Ground-state conditions that use the Hamiltonian: 9 electrons in 7 orbitals of the radical anion of acrylonitrile with its C3–N bond stretched to 1.70 Å

C₃H₃N⁻, the radical anion of acrylonitrile (SMILES C=CC#N, with its heavy atoms numbered from the left), with its C3–N bond stretched from 1.18 to 1.70 Å. Bond lengths in Å: C1–C2 1.41; C2–C3 1.36. We keep 9 electrons in 7 localized ROHF/6-31G* orbitals of the doublet, and freeze the other 20. Filled in the mean field: 1 = σ(C3–N), 2 = π(C1–C2–C3), 3 = p(N), 4 = π(C3–N). Half filled: 5 = p(C1) − p(C3). Empty: 6 = π*(C3–N), 7 = π*(C2–C3).

H = Σ h_pq E_pq + ½ Σ (pq|rs)(E_pq E_rs − δ_qr E_ps), where E_pq = a_p†a_q + b_p†b_q, and a and b annihilate up and down electrons. Our bounds are for this finite model, defined by these rounded integrals, with h_pq = h_qp, (pq|rs) = (qp|rs) = (rs|pq) and all others zero. Repulsion integrals under 8 were replaced by their mean field. All energies are in millihartree.
h11 = −3553, h22 = −2389, h33 = −2942, h44 = −2905, h55 = −1910, h66 = −2906, h77 = −2412, h12 = 1, h23 = −125, h24 = 1, h25 = 294, h27 = 221, h35 = −75, h37 = −12, h45 = 1, h46 = 51, h56 = 1, h57 = −388
(11|11) = 624, (11|22) = 278, (11|33) = 442, (11|44) = 457, (11|55) = 227, (11|66) = 478, (11|77) = 399, (22|22) = 424, (22|33) = 195, (22|44) = 256, (22|55) = 336, (22|66) = 271, (22|77) = 406, (33|33) = 590, (33|44) = 412, (33|55) = 178, (33|66) = 447, (33|77) = 272, (44|44) = 425, (44|55) = 212, (44|66) = 451, (44|77) = 334, (55|55) = 417, (55|66) = 222, (55|77) = 307, (66|66) = 500, (66|77) = 361, (77|77) = 465
(12|12) = 10, (13|13) = 27, (14|14) = 50, (16|16) = 30, (17|17) = 35, (25|25) = 76, (27|27) = 92, (34|34) = 16, (35|35) = 18, (36|36) = 17, (37|37) = 33, (46|46) = 163, (47|47) = 8, (57|57) = 60, (67|67) = 11
(11|23) = 31, (11|25) = −73, (11|27) = −76, (11|35) = 15, (11|37) = −10, (11|46) = 22, (11|57) = 95, (22|25) = −30, (22|27) = 56, (22|35) = −25, (22|37) = −39, (22|46) = 76, (22|57) = −12, (33|23) = 12, (33|25) = −38, (33|27) = −37, (33|35) = 67, (33|37) = 75, (33|46) = −134, (33|57) = 62, (44|23) = 19, (44|25) = −57, (44|27) = −47, (44|35) = 23, (44|37) = 11, (44|46) = −18, (44|57) = 67, (55|23) = −12, (55|25) = 64, (55|35) = −33, (55|37) = −16, (55|46) = 46, (55|57) = −53, (66|23) = 19, (66|25) = −63, (66|27) = −51, (66|35) = 28, (66|37) = 17, (66|46) = −25, (66|57) = 76, (77|23) = 12, (77|25) = −68, (77|35) = −17, (77|37) = −44, (77|46) = 87, (77|57) = 42
(12|13) = 10, (12|15) = −8, (12|17) = −17, (13|17) = −16, (14|16) = 21, (15|17) = 15, (23|25) = −14, (23|27) = −17, (23|46) = 8, (23|57) = 17, (25|35) = −8, (25|37) = 15, (25|46) = −24, (25|57) = −50, (27|46) = −17, (27|57) = −44, (34|36) = −14, (35|37) = 21, (35|46) = −40, (35|57) = 8, (37|46) = −59, (46|57) = 14

We want to raise a lower bound on the energy E of the lowest doublet by using that it is an eigenstate, and not just any state. The variational 2-RDM (two-electron reduced density matrix) lower bound, or bootstrap, is a semidefinite program. Its unknowns are the one- and two-body moments (expectation values), and it minimizes ⟨H⟩ under conditions that the true state meets. The moments that it finds, the minimizer, need not be those of any state. They can be taken real, and averaged over spin rotations. For an open shell, averaging over rotations makes the program smaller but the bound weaker. They obey the sum rules ⟨N⟩ = 9, ⟨E_pq N⟩ = 9⟨E_pq⟩ and ⟨S²⟩ = ¾. The usual conditions are ⟨O†O⟩ ≥ 0 for every O that removes two electrons (the P condition), adds two (Q) or moves one (G), and each splits into a singlet and a triplet block by the spin of O. We first tried the removal and attachment conditions below on top of P, Q and G, with thresholds just under the exact ones, but together they closed under 1% of the gap. So, to give them more to do, we start with P alone. At each step we try further conditions, going on to larger ones, up to a limit, if none gains much. We shortlist them by their results, and from that list keep the cheapest that gains at least nine tenths as much as the best.

For orbital 1, say, α1 = a1†a1, β1 = b1†b1, α1′ = 1 − α1, n1 = E11, m1 = 2 − n1, q1 = n1 − 1, S1 is its spin, and z1, s1 and d1 project on zero, single and double occupation. A configuration lists the number of electrons in each orbital. The upper bound comes from a trial state, here the lowest doublet eigenvector, at −13757.823. Its main configurations, with their weights rounded down, are 2222100 80.6%, 2220120 6.0%, 2212200 2.3%, 2211111 2.1%, 2211210 1.9%, 2122101 1.8%. Numbers are computed in floating point unless they are called proved. Proved bounds are rounded outwards. Unproved energies and gains can be off by 1 in their last digit, as we round them so that they add up. Working uses the printed numbers, an expectation value given without working uses the unrounded moments, and a 0 may be a small number rounded.

Erdahl's T1 condition is ⟨O†O + OO†⟩ ≥ 0 for any sum O of products of three annihilators. The three-body terms cancel.
If O takes the state into sectors whose energies are all at least E + Δ, then ⟨O†[H, O]⟩ ≥ Δ⟨O†O⟩. With O a combination of single annihilators (removal) or creators (attachment), this is a matrix condition on the two-body moments, as in the extended Koopmans theorem.

We need proved thresholds Δ. The trial state proves E ≤ −13757.822, and P, Q, G and all of T1 prove these bounds on the neighbouring sectors, all rounded outwards.
Removing an electron gives a singlet, at least −13774.663, or a triplet, at least −13737.542. So removal energies are at least −13774.663 − (−13757.822) ≥ −17.
Adding an electron gives a singlet, at least −13451.155, or a triplet, at least −13374.917. So attachment energies are at least −13451.155 − (−13757.822) ≥ 306.

Step 1. P alone gives −17943.070, which leaves a gap of 4185.247. We show a few of the moments, rounded, in units of 10⁻³. We mostly pick ones that differ a lot from the trial state's, or that a test below depends on.
moment | meaning | trial state | minimizer
z4 | π(C3–N) empty | 65 | 1000
m1m2 | holes in σ(C3–N) times holes in π(C1–C2–C3) | 0 | 12273
m1q5 | holes in σ(C3–N) times excess electrons in orbital 5 | 0 | −6807
m3m4 | holes in p(N) times holes in π(C3–N) | 46 | 3906
S1·S5 | spin correlation of σ(C3–N) and orbital 5 | 0 | −2578
E52 | an electron from π(C1–C2–C3) to orbital 5 | 51 | 2070
E72 | an electron from π(C1–C2–C3) to π*(C2–C3) | −25 | 223
Against the trial state, the minimizer changes the terms of H that move no electrons by −3120.30. Among the others, it saves most on moving an electron from π(C1–C2–C3) to orbital 5 (−1119.73).

The largest Δ at which each condition holds in the trial state is 83 for removal and 331 for attachment, and in the minimizer 418 and −380. That leaves out the eigenvectors of the right-hand side's matrix with eigenvalues under 0.0001.

At each step we search separately for broken removal and attachment inequalities, and reserve up to two numbered tests for them in this step, and up to one in each later step, even if other kinds of test promise more. To find the other numbered tests, we scan thousands of simple inequalities at the minimizer, and pick a few that it breaks, favouring short ones with a large estimated gain.

(1) This tests the energy of adding an electron to π(C3–N), with O = a4†. We write out the commutator's largest terms, with the moments as plain numbers, and add the others last.
⟨O†[H, O]⟩ = ⟨−216 m1m4 − 202 m3m4 − 425 z4 − 57 E52m4 − 128 m2m4 + 106 m4q5 − 42 m4 + …⟩ = −216(−4.9999) − 202(3.9059) − 425(1) − 57(4.1398) − 128(−1.7577) + 106(1.1023) − 42(2) + (−20.34) ≈ −132.49
⟨O†O⟩ = ⟨½ m4⟩ = 1
With Δ = 306, ⟨O†[H, O]⟩ − Δ⟨O†O⟩ = −132.49 − 306(1) = −438.49, which is impossible. The trial state gives 41.04.

(2) X = m2 − m1 − 2 q5 takes integer values, so X² ≥ X.
⟨X⟩ = ⟨m2 − m1 − 2 q5⟩ = −879 − (−2500) − 2(551) = 519
⟨X²⟩ = ⟨4 + m1 + m2 + 2 z1 + 2 z2 − 4 s5 − 2 m1m2 + 4 m1q5 − 4 m2q5⟩ = 4000 + (−2500) + (−879) + 2(−3500) + 2(−1879) − 4(1551) − 2(12273) + 4(−6807) − 4(3981) = −84039
⟨½X(X − 1)⟩ = ½(−84039) − ½(519) = −42279, which is impossible. The trial state gives 161.

Braces limit O to some orbitals. We can ask that a few orbitals have a positive reduced density matrix, with only the electron numbers and spins that the other orbitals can complete. Its higher moments are new unknowns, shared with any other condition on those orbitals.
A condition's cost is its number of Lagrange multipliers: one for an equation or inequality, and r(r + 1)/2 for each spin block with r rows, which makes 3724 for P, Q and G. Its least eigenvalue is that of its matrix at the current minimizer, in the moments' units, with a row for each distinct product of operators. Its gain is the rise in the bound when we add it and solve again. A density matrix has a row for each allowed state. Higher moments are chosen to make the least eigenvalue as large as possible, even where kept conditions share them.
To search for good orbitals for a type of condition, we estimate the gains of many choices, solve with up to three of the most promising, and list the best. Other candidates may just take the orbitals of a numbered test. In all we solve with 15 conditions, and list 11.
condition | cost | least eigenvalue | gain
(1) alone | 1 | – | 122.106
(2) alone | 1 | – | 543.379
density matrix of {2,5} | 15 | −852 | 1269.473
attachment energies ≥ 306 | 28 | – | 230.841
removal energies ≥ −17 | 28 | – | 0.000
(2) for every choice of orbitals | 210 | – | 1458.366
T1 on {1,3,4,6} | 220 | −3500 | 1595.999
triplet Q | 231 | −1293 | 2122.251
singlet Q | 406 | −3500 | 2211.133
triplet G | 1225 | −7662 | 2567.775
singlet G | 1225 | −15557 | 4068.593
We keep singlet G, and the gap falls to 116.654.

Step 2.
moment | meaning | trial state | minimizer
m1 | holes in σ(C3–N) | 2 | −427
m3 | holes in p(N) | 90 | 624
z1 | σ(C3–N) empty | 1 | 319
E64 | an electron from π(C3–N) to π*(C3–N) | −135 | −222
E72² | a pair from π(C1–C2–C3) to π*(C2–C3) | −198 | −425

(3) The spin of p(N) can couple to σ(C3–N) only while that holds one electron, and S1·S3 is −¾ in a singlet and ¼ in a triplet. So S1·S3 ≥ −¾ s1.
⟨¾ s1 + S1·S3⟩ = ¾(−1065) + (−171) ≈ −970, which is impossible. The trial state gives 0.

(4) Let T = S1 + S2 + S5, the spin of σ(C3–N), π(C1–C2–C3) and orbital 5, and X = s5 − s1 − s2. If just 5 is singly occupied, X = 1 and a spin is left over, so T² ≥ ¾. Otherwise X ≤ 0. So T² ≥ ¾X.
⟨T² − ¾X⟩ = ⟨(3/2) s1 + (3/2) s2 + 2 S1·S2 + 2 S1·S5 + 2 S2·S5⟩ = (3/2)(−1065) + (3/2)(−254) + 2(−234) + 2(−128) + 2(−96) = −2894.5, which is impossible. The trial state gives 15.

The stability condition is ⟨[O†, [H, O]]⟩ ≥ 0 for every combination O of the E_pq, which keeps N and S and so can't lower the energy.
We solve with 15 conditions, and list 11.
condition | cost | least eigenvalue | gain
(4) alone | 1 | – | 35.489
density matrix of {1,3} | 15 | −162 | 36.032
attachment energies ≥ 306 | 28 | – | 0.000
removal energies ≥ −17 | 28 | – | 0.000
(3) for every choice of orbitals | 42 | – | 47.188
density matrix of {1,2,5} | 104 | −45 | 42.903
T1 on {1,2,5,7} | 220 | −198 | 35.699
triplet Q | 231 | −231 | 46.864
singlet Q | 406 | −191 | 65.120
triplet G | 1225 | −622 | 69.015
stability condition | 1225 | – | 0.000
The last addition has cut the gain of attachment energies ≥ 306 from 230.841 to 0.000. We keep singlet Q, and the gap falls to 51.534.

Step 3.
moment | meaning | trial state | minimizer
m3 | holes in p(N) | 90 | 547
n6 | electrons in π*(C3–N) | 180 | 567
m1n6 | holes in σ(C3–N) times electrons in π*(C3–N) | 2 | −208
S1·S2 | spin correlation of σ(C3–N) and π(C1–C2–C3) | 0 | −100
E64 | an electron from π(C3–N) to π*(C3–N) | −135 | −178

(5) X = α1′ + α2′ + β6 takes integer values, so X(X − 1) ≥ 0.
⟨½X(X − 1)⟩ = ⟨α1′α2′ + α1′β6 + α2′β6⟩ = −33 + (−73) + (−20) = −126, which is impossible. The trial state gives 2.8.

(6) The spin of σ(C3–N) can couple to π(C1–C2–C3) only while that holds one electron. So S1·S2 ≥ −¾ s2.
⟨¾ s2 + S1·S2⟩ = ¾(−160) + (−100) = −220, which is impossible. The trial state gives 19.4.

We solve with 13 conditions, and list 10.
condition | cost | least eigenvalue | gain
(6) alone | 1 | – | 10.536
removal energies ≥ −17 | 28 | – | 0.000
attachment energies ≥ 306 | 28 | – | 0.000
(6) for every choice of orbitals | 42 | – | 27.311
density matrix of {1,2,6} | 104 | −20 | 19.505
density matrix of {1,2,5} | 104 | −20 | 22.422
(5) for every choice of orbitals | 105 | – | 13.025
T1 on {2,3,5,7} | 220 | −65 | 16.557
triplet Q | 231 | −110 | 27.187
triplet G | 1225 | −287 | 31.881
We keep triplet G, and the gap falls to 19.653.

Step 4.
moment | meaning | trial state | minimizer
d7 | π*(C2–C3) doubly occupied | 15 | 28
m3 | holes in p(N) | 90 | 166
S5·S6 | spin correlation of orbital 5 and π*(C3–N) | 0 | 34
S5·S7 | spin correlation of orbital 5 and π*(C2–C3) | −28 | −52
E64 | an electron from π(C3–N) to π*(C3–N) | −135 | −159
Against the trial state, the minimizer changes the terms of H that move no electrons by +38.94. Among the others, it saves most on moving an electron from π(C3–N) to π*(C3–N) (−12.83), then two electrons from p(N) and π(C3–N) to π*(C3–N) and π*(C2–C3) (−8.59), then an electron from orbital 5 to π*(C2–C3) (−8.42).

(7) W = 2 S5·S7 + S3·S7 vanishes unless π*(C2–C3) has an unpaired electron. If only orbital 5 has one too, W ≥ −3/2, and if only 3 has, W ≥ −¾. If both have, W is ¾ in the quartet and −¾ ± ½√3 in the doublets. So, rounding down, W ≥ −(13/8) s7.
⟨(13/8) s7 + 2 S5·S7 + S3·S7⟩ = (13/8)(56) + 2(−52) + (−33) = −46, which is impossible. The trial state gives 34.

T2 is like T1, but for products of a creator followed by two annihilators. Three sets in braces give the orbitals for each of O's three factors.
We solve with 18 conditions, and list 11.
condition | cost | least eigenvalue | gain
density matrix of {4,6} | 15 | −2.9 | 0.742
removal energies ≥ −17 | 28 | – | 0.000
attachment energies ≥ 306 | 28 | – | 0.000
(6) for every choice of orbitals | 42 | – | 0.669
density matrix of {3,5,7} | 104 | −1.4 | 3.079
density matrix of {2,5,7} | 104 | −1.5 | 5.417
(7) for every choice of orbitals | 210 | – | 1.343
T1 on {2,4,5,7} | 220 | −14 | 3.496
triplet Q | 231 | −11 | 2.157
density matrices of {2,5,7}, {3,5,7} and {4,5,6} | 312 | −2.7 | 8.114
T2 on {2,3,5,7}†{2,5}{5,7} | 484 | −18 | 3.734
We keep the density matrices of {2,5,7}, {3,5,7} and {4,5,6}, and the gap falls to 11.539.

Step 5. The unit is now 10⁻⁴.
moment | meaning | trial state | minimizer
m3 | holes in p(N) | 899 | 1276
S2·S6 | spin correlation of π(C1–C2–C3) and π*(C3–N) | 0 | 53
S6·S7 | spin correlation of π*(C3–N) and π*(C2–C3) | −2 | 103
E64 | an electron from π(C3–N) to π*(C3–N) | −1352 | −1391
E73E64 | electrons from p(N) to π*(C2–C3) and from π(C3–N) to π*(C3–N) | 2509 | 3075

(8) Let T = S4 + S6, the spin of π(C3–N) and π*(C3–N), and R = S − T. They must couple to spin ½, so T·S = ½(S² + T² − R²) is 0 if T² = 0, and otherwise has these ranges: T² = ¾, −¼ to ¾; T² = 2, −½ to 1. So T² − T·S ≥ 0.
⟨T·R⟩ = ⟨S1·S4 + S2·S4 + S3·S4 + S4·S5 + S4·S7 + S1·S6 + S2·S6 + S3·S6 + S5·S6 + S6·S7⟩ = 4 + 3 + (−93) + 7 + 10 + 0 + 53 + 65 + 46 + 103 = 198
With T·S = T² + T·R, ⟨T² − T·S⟩ = ⟨−T·R⟩ = −198, which is impossible. The trial state gives 1.

Doublet or quartet limits O to that spin.
We solve with 21 conditions, and list 11.
condition | cost | least eigenvalue | gain
(8) alone | 1 | – | 0.268
attachment energies ≥ 306 | 28 | – | 0.000
removal energies ≥ −17 | 28 | – | 0.000
density matrix of {2,5,7} | 104 | 0 | 0.000
density matrix of {2,3,7} | 104 | −5.2 | 0.783
T1 on {2,3,5,7} | 220 | −112 | 1.510
triplet Q | 231 | −70 | 0.978
density matrix of {2,3,5,7} | 847 | −4.1 | 4.539
T1 on {1,2,3,5,7} | 875 | −117 | 1.643
quartet T2 on {2,5,7}†{2,4,5,6,7}{3,4,5,6,7} | 1035 | −111 | 0.796
T1 on {2,3,7}{2,3,5,7}{4,5,6,7} | 1312 | −163 | 2.198
We keep the density matrix of {2,3,5,7}, and the gap falls to 7.000.

How much does the threshold matter? The least attachment energy, from the sectors' lowest eigenvalues, is 308.3. We impose the attachment condition with several thresholds, valid or not.
Δ | bound at the start | with our other additions
206 | −17786.469 | −13764.823
306 | −17712.229 | −13764.823
336 | −17683.709 | −13764.823
351 | −17669.820 | −13762.906
431 | −17603.059 | −13703.076
From Δ = 431 on, a result lies above the trial state's −13757.823. So a threshold that is only guessed can give a false bound.

T2′ extends T2 by letting each of its two squares add its own single annihilators, on any of the same orbitals, to O.
Our five additions cost 4015. Leaving out each addition in turn would lose 527.798, 9.713, 17.382, 0.569 and 4.539. For comparison, P, Q and G leave 17.496 alone, or 2.646 with all of T2′.

For the member of the multiplet with Sz = S, which S₊ annihilates, instead of the average over rotations, P, Q and G alone would cost 10675 and leave an energy gap of 9.206.

For the conditions that we kept, the Lagrange multipliers write H as a constant plus terms with nonnegative expectation values (a sum-of-squares certificate, too long to print). Rounding them and the trial state, checking in exact arithmetic and rounding the result outwards proves −13764.823 ≤ E ≤ −13757.822.
Evaluating the certificate in the trial state shows where the remaining gap is, rounded so as to add up: 0.325 in P, 5.438 in singlet G, 0.410 in singlet Q, 0.230 in triplet G, 0.110 in the density matrices of {2,5,7}, {3,5,7} and {4,5,6} and 0.487 in the density matrix of {2,3,5,7}.